Choosing moments to bound the energy of a C₁₂H₁₂ non-Kekulé diradical with one hexagon in the Hubbard model

The molecule is C₁₂H₁₂, with the SMILES [CH2]C(=C)C(=C)c1ccc([CH2])cc1. Its 12 carbons, numbered in that order, have one π orbital each, and the 12 bonds are 1–2–3, 4–5, 6–7–8–9–10, 11–12, 2–4, 4–6, 6–12 and 9–11. The Hamiltonian is H = −t Σ hᵢⱼ + U Σ nᵢ↑nᵢ↓, where hᵢⱼ = Σσ (c†ᵢσ cⱼσ + h.c.) hops along a bond. Here t = 1 and U = 1.5, so energies are in units of t.

E₀ is the lowest energy of this finite lattice model with 12 π electrons. Which of 10 families of constraints raise a lower bound on it most cheaply?

Bounds are rounded outwards (lower ones down, upper ones up), and in the table of candidates, shares between 1.5% and 2% are rounded down. Unless stated otherwise, gaps and percentages come from the printed numbers.

The Hückel levels are ±2.278, ±1.891, ±1.317, ±1, ±0.705 and 0 (twice), so 12 free electrons leave an open shell, with two in the two orbitals at 0, at a total of −14.38. With the interaction, the best determinant found, which breaks spin symmetry with |n↑ − n↓| up to 0.68, gives E₀ ≤ −10.2966, and a Lanczos vector of spin 0 over 853,776 determinants gives E₀ ≤ −10.7065. Their difference, 0.4099, serves as the correlation energy.

A ground state makes the matrix ⟨A†B⟩ positive semidefinite for A, B in any list of operators, and has ⟨A†(Σnᵢ − 12)⟩ = 0, so the least ⟨H⟩ under these conditions is a lower bound. The first list has 1, cᵢσ, nᵢ, nᵢ↑nᵢ↓, cᵢ↑cᵢ↓, the spins Sᵢ and their adjoints. Averaging over spin rotations, particle–hole conjugation and the four permutations of the atoms that preserve H leaves 190 unknown moments, and the bound is −14.3834, which up to rounding is no better than dropping the interaction. No state has the optimal moments found. They make atom 2 empty, single and double with probabilities p₀ = 0.000, p₁ = 1.000 and p₂ = 0.000, for which Cauchy–Schwarz limits √(⟨h₁₂⟩² + ⟨h₂₃⟩² + ⟨h₂₄⟩²) to √(8p₁)(√p₀ + √p₂) = 0.00, yet they have √(1.320² + 1.320² + 0.706²) = 2.00.

At atom 2 the equations of motion are
  [c₂↑, H] = −c₁↑ − c₃↑ − c₄↑ + 1.5n₂↓c₂↑,
  [n₂↓c₂↑, H] = 1.5n₂↓c₂↑ − (n₂↓c₁↑ − S⁻₂c₁↓ + c†₁↓c₂↑c₂↓) − (n₂↓c₃↑ − S⁻₂c₃↓ + c†₃↓c₂↑c₂↓) − (n₂↓c₄↑ − S⁻₂c₄↓ + c†₄↓c₂↑c₂↓).
They suggest some of these 10 candidates, each taken together with adjoints, spin-rotated images and i ↔ j:
- Hubbard operators: nᵢ↓cᵢ↑ on the 12 atoms
- bond hops: c†ᵢσ cⱼσ′ on the 12 bonds
- spin-dressed electrons: Sᶻᵢcⱼ↑ + S⁻ᵢcⱼ↓ on the 12 bonds
- charge-dressed electrons: nᵢcⱼ↑ on the 12 bonds
- pair-dressed holes: c†ⱼ↓cᵢ↑cᵢ↓ on the 12 bonds
- spin-3/2 operators: S⁺ᵢcⱼ↓ on the 12 bonds
- exchange operators: Sᵢ·Sⱼ on the 12 bonds
- distant spin dressings: Sᶻᵢcₖ↑ + S⁻ᵢcₖ↓ on the 16 pairs i, k two bonds apart
- distant pairs: cᵢσ cₖσ′ on the 16 pairs i, k two bonds apart
- four-site density matrices: ρ ⪰ 0 on the 22 connected sets of four

Each round tries every candidate left. The table gives the share of the remaining gap that it closes, and in brackets the moments that it adds. Of those that close at least 2% and a third of the round's largest share, the best per added moment is kept. A row ends when its family is kept, and too large means over 3500 moments. Nothing tried in round 6 reaches 2%, so we stop there. Figures for sets whose bounds aren't printed use unrounded values.

candidate | round 1 | round 2 | round 3 | round 4 | round 5 | round 6
Hubbard operators | 87% (56)
bond hops | 75% (192) | 3% (192) | 8% (181) | 1.7% (162) | 1% (151) | 1% (140)
spin-dressed electrons | 0% (129) | 60% (184)
charge-dressed electrons | 56% (129) | 16% (184) | 9% (278) | 9% (389)
pair-dressed holes | 48% (113) | 9% (176) | 5% (289) | 5% (400) | 28% (483)
spin-3/2 operators | 0% (85) | 0% (77) | 12% (47) | <0.1% (26) | 0% (26) | 0% (26)
exchange operators | 0% (98) | 0% (98) | 0% (98) | 0% (98) | 0% (98) | 0% (98)
distant spin dressings | 0% (181) | 49% (256) | 48% (403)
distant pairs | 0% (223) | 0% (204) | 9% (204) | 0% (186) | 0% (186) | 0.1% (157)
four-site density matrices | too large | too large | too large | too large | too large | too large

round | added | moments | largest block | seconds for the kept set | E₀ ≥ | gap/correlation energy
1 | Hubbard operators | 246 | 18 | 0.08 | −11.1962 | 119%
2 | spin-dressed electrons | 430 | 34 | 0.2 | −10.9037 | 48%
3 | distant spin dressings | 833 | 53 | 0.7 | −10.8083 | 25%
4 | charge-dressed electrons | 1222 | 69 | 1.6 | −10.7987 | 22%
5 | pair-dressed holes | 1705 | 85 | 3.7 | −10.7732 | 16%

The spin-dressed electrons work together with the Hubbard operators: they raise the bound by under 0.001 in round 1, but by 0.2925 in round 2. Once the Hubbard operators are in, the gain from bond hops falls from 2.753 to 0.014. Leaving one family out of the final set multiplies its gap by 5.3 (Hubbard operators), 2.3 (spin-dressed electrons), 2.2 (distant spin dressings), 1.45 (charge-dressed electrons) and 1.38 (pair-dressed holes).

Here are some uncertified moments of the optima found, beside the symmetry-averaged trial state's. Spin correlations are left out where the energy needn't fix them yet.

moment | round 1 | round 2 | round 5 | trial state
⟨n₁↑n₁↓⟩ | 0.086 | 0.109 | 0.121 | 0.122
⟨n₂↑n₂↓⟩ | 0.191 | 0.194 | 0.201 | 0.202
⟨n₄↑n₄↓⟩ | 0.179 | 0.192 | 0.196 | 0.198
⟨n₅↑n₅↓⟩ | 0.127 | 0.145 | 0.150 | 0.161
⟨n₆↑n₆↓⟩ | 0.170 | 0.192 | 0.197 | 0.205
⟨n₇↑n₇↓⟩ | 0.172 | 0.185 | 0.193 | 0.197
⟨n₈↑n₈↓⟩ | 0.157 | 0.176 | 0.186 | 0.192
⟨h₁₂⟩ | 1.264 | 1.241 | 1.249 | 1.254
⟨h₂₄⟩ | 0.731 | 0.759 | 0.730 | 0.714
⟨h₄₅⟩ | 1.510 | 1.510 | 1.522 | 1.559
⟨h₄₆⟩ | 0.838 | 0.832 | 0.832 | 0.797
⟨h₆₇⟩ | 1.105 | 1.117 | 1.115 | 1.134
⟨h₇₈⟩ | 1.390 | 1.397 | 1.401 | 1.394
⟨h₈₉⟩ | 0.998 | 1.018 | 1.030 | 1.041
⟨S₁·S₂⟩ | – | −0.262 | −0.239 | −0.240
⟨S₂·S₄⟩ | – | −0.092 | −0.073 | −0.067
⟨S₄·S₅⟩ | – | −0.342 | −0.339 | −0.347
⟨S₄·S₆⟩ | – | −0.127 | −0.098 | −0.083
⟨S₆·S₇⟩ | – | −0.183 | −0.172 | −0.168
⟨S₇·S₈⟩ | – | −0.281 | −0.272 | −0.261

With the multipliers checked in interval arithmetic, the families kept give −10.7732 ≤ E₀ ≤ −10.7065. For other values of U, here is the bracket with the first list and Hubbard operators, and the share of it that one more family closes. Families that would need 1800 moments or more in the original model are left out.

U | 1 | 2 | 4 | 8 | 16
E₀ ≤ | −11.818 | −9.703 | −6.685 | −3.814 | −1.986
E₀ ≥ | −12.139 | −10.360 | −7.839 | −5.072 | −2.849
bond hops | 1% | 4% | 5% | 5% | 3%
spin-dressed electrons | 60% | 59% | 55% | 55% | 58%
charge-dressed electrons | 14% | 17% | 19% | 20% | 17%
pair-dressed holes | 10% | 9% | 7% | 5% | 2%
spin-3/2 operators | 0% | 0% | 0% | 0% | 0%
exchange operators | 0% | 0% | 0% | 0% | 0%
distant spin dressings | 55% | 44% | 30% | 20% | 11%
distant pairs | 0% | 0% | 0% | 0% | 0%